Is there a complete gap above band 4 of a rectangular lattice with plane group p2gg?

An atom in the infinite continuum has H = −∇² + V with

V = 2 cos x cos y + cos 2x − 1.5 sin x sin 2y.

The coordinates are the phases bᵢ·r of the cell's reciprocal basis, so ∇² = ∂x² + 2∂y², with energies in units of ħ²b₁²/2m. Reciprocal vectors G = (h, j) have integer entries, and |G|² = h² + 2j². Bound Δ = min E₅(k) − max E₄(k), over the whole Brillouin zone of the primitive cell.

Bounds are rounded outwards (lower ones down, upper ones up), and squared distances are rounded up. Percentages and bounds on Δ come from the printed numbers, unless marked “before rounding” or “by slope”.

Term by term V ≥ −(2×1 + 1×1 + 1.5×1) = −4.5, and subdividing the cell proves V ≥ v = −2.7. Treated as separate oscillators (uncertified), the wells give Δ ≈ 3.1.

well at (in units of π) | per primitive cell | V | curvatures κ | quanta √(2κ) | lowest level
(0.59, 0.23) | 4 | −2.69 | 4.75, 12.8 | 3.08, 5.06 | 1.38

Symmetry and time reversal leave 1/4 of the zone, a quadrilateral with corners Γ = (0, 0), X = (1/2, 0), Y = (0, 1/2) and S = (1/2, 1/2), where |k|² ≤ 3/4. Plane waves up to a cutoff give upper bounds. On the rest H(k) ≥ d(G) = (|G| − |k|max)² − 2.7. If every d exceeds 2.5, subtracting Σ V|G⟩⟨G|V/(d − 2.5) over them (Schur) gives a lower matrix, whose levels below 2.5 are lower bounds at every k. Where a coarse search puts the edges, the two matrices give:

G² up to | waves | least d | E₄ at Γ | E₅ at (0, 3/10)
4 | 11 | (√6 − 0.866)² − 2.7 ≈ −0.2 | ≤ 1.596, no lower bound | ≤ 1.908, no lower bound
11 | 27 | (√12 − 0.866)² − 2.7 ≈ 4.1 | [1.297, 1.418] | [1.597, 1.681]
22 | 51 | (√24 − 0.866)² − 2.7 ≈ 13.6 | [1.38361, 1.38443] | [1.6589, 1.6601]
44 | 101 | (√48 − 0.866)² − 2.7 ≈ 34.1 | [1.383985, 1.384005] | [1.659397, 1.659409]

With 101 waves, the symmetry points and corners show that Δ ≤ 1.844 − 1.383 = 0.461:

k | levels for V = 0 | lower bands, roughly | E₄ | E₅
Γ | 0, 1 (×2), 2 (×2) | −0.41, 0.28, 0.59 | [1.383, 1.385] | [1.970, 1.971]
X | 1/4 (×2), 9/4 (×6) | −0.20, −0.20, 1.20 | [1.196, 1.197] | [2.039, 2.040]
Y | 1/2 (×2), 3/2 (×4) | −0.01, −0.01, 0.73 | [0.727, 0.728] | [1.843, 1.844]
S | 3/4 (×4), 11/4 (×4) | 0.04, 0.04, 0.56 | [0.560, 0.561] | [2.441, 2.442]

In between, use that H(k) − |k|² is affine in k. Cut the domain into six cells and freeze the four lowest states of each centre. Their top Ritz value is at least E₄ and convex in k, so the corners prove E₄ ≤ 1.574:

corners | top Ritz value there
Γ, (0, 1/4), (1/8, 1/8) | 1.504, 1.303, 1.337
Γ, X, (1/4, 1/4) | 1.574, 1.408, 1.311
(0, 1/4), Y, (1/4, 1/4) | 1.233, 0.808, 1.170
(1/8, 1/8), (0, 1/4), (1/4, 1/4) | 1.370, 1.228, 1.152
(1/4, 1/4), Y, S | 1.129, 0.889, 0.670
(1/4, 1/4), X, S | 1.127, 1.518, 0.665

For E₅, cut the domain afresh, and in each cell add to the lower matrix a large multiple of the projector on the centre's four lowest states. That has rank four, so the least eigenvalue μ is still at most E₅. For any point c, μ − |k − c|² is concave in k, so its least value at the corners bounds the whole cell. With rounded entries this gives E₅ ≥ 1.619, as the worst cell keeps the better bound that the same test gave on a larger cell, from which it was cut:

corners | μ there | c | squared distance to c | least difference | bound kept from a larger cell
Γ, (0, 1/4), (1/4, 1/4) | 1.933, 1.633, 1.649 | (0.09, 0.25) | 0.134, 0.009, 0.026 | 1.623 | –
Γ, X, (1/4, 1/4) | 1.880, 1.857, 1.674 | (1/4, 1/4) | 0.188, 0.188, 0 | 1.669 | –
(0, 1/4), Y, (1/8, 3/8) | 1.611, 1.807, 1.727 | (0, 1/4) | 0, 0.125, 0.047 | 1.611 | 1.619 on (0, 1/4), Y, (1/4, 1/4)
(0, 1/4), (1/8, 3/8), (1/4, 1/4) | 1.619, 1.725, 1.779 | (0, 1/4) | 0, 0.047, 0.063 | 1.619 | –
(1/4, 1/4), Y, S | 1.757, 1.682, 2.346 | (0.08, 0.42) | 0.087, 0.020, 0.190 | 1.662 | –
(1/4, 1/4), X, S | 1.765, 1.825, 2.372 | (0.34, 0.17) | 0.021, 0.084, 0.244 | 1.741 | –

Conversely, E₄ ≥ 1.383985 at Γ and E₅ ≤ 1.658835 at about (0, 0.289), found by the bisection below, so Δ ≤ 0.274850. The slack is the distance to that, as a share of its size. Now bisect the worst cell repeatedly, each half keeping its parent's bound if that is better. Here the corner values and distances aren't rounded. For comparison, the last column uses only that √(E + 2.7) has slope at most 1 in k, with at least as many cells.

cells | max E₄ ≤ | min E₅ ≥ | Δ ≥ | slack | time | Δ ≥, by slope
2 + 2 | 2.009 | 1.456 | −0.553 | 301% | 15 ms | −3.501
6 + 6 | 1.574 | 1.619 | 0.045 | 84% | 61 ms | −1.761
24 + 24 | 1.398 | 1.658 | 0.260 | 5.4% | 0.3 s | −0.657
100 + 100 | 1.384010 | 1.658820 | 0.274810 | 0.015% | 1.1 s | −0.044

So 0.274810 ≤ Δ ≤ 0.274850, and the gap is complete. Before rounding, the cutoff's uncertainty in the two levels behind the upper bound makes up 82% of this interval. Discarding the cells whose bounds rule them out puts the maximum within 0.055 of Γ and the minimum within 0.007 of (0, 0.289), up to symmetry, so the gap is indirect. The symmetry points and corners alone overestimate Δ by at least 1.843 − 1.385 − 0.2749 = 0.1831. The oscillator estimate is about 11 times the gap.

The same proof at other depths gives:

V scaled by | max E₄ | min E₅ | Δ
0.25 | [2.086, 2.087] | [1.513, 1.514] | [−0.574, −0.572]
0.5 | [1.885, 1.887] | [1.562, 1.563] | [−0.325, −0.322]
0.75 | [1.652, 1.655] | [1.627, 1.628] | [−0.028, −0.024]
1 | [1.383985, 1.384010] | [1.658820, 1.658835] | [0.274810, 0.274850]

The gap opens between 0.75 and 1 times this depth.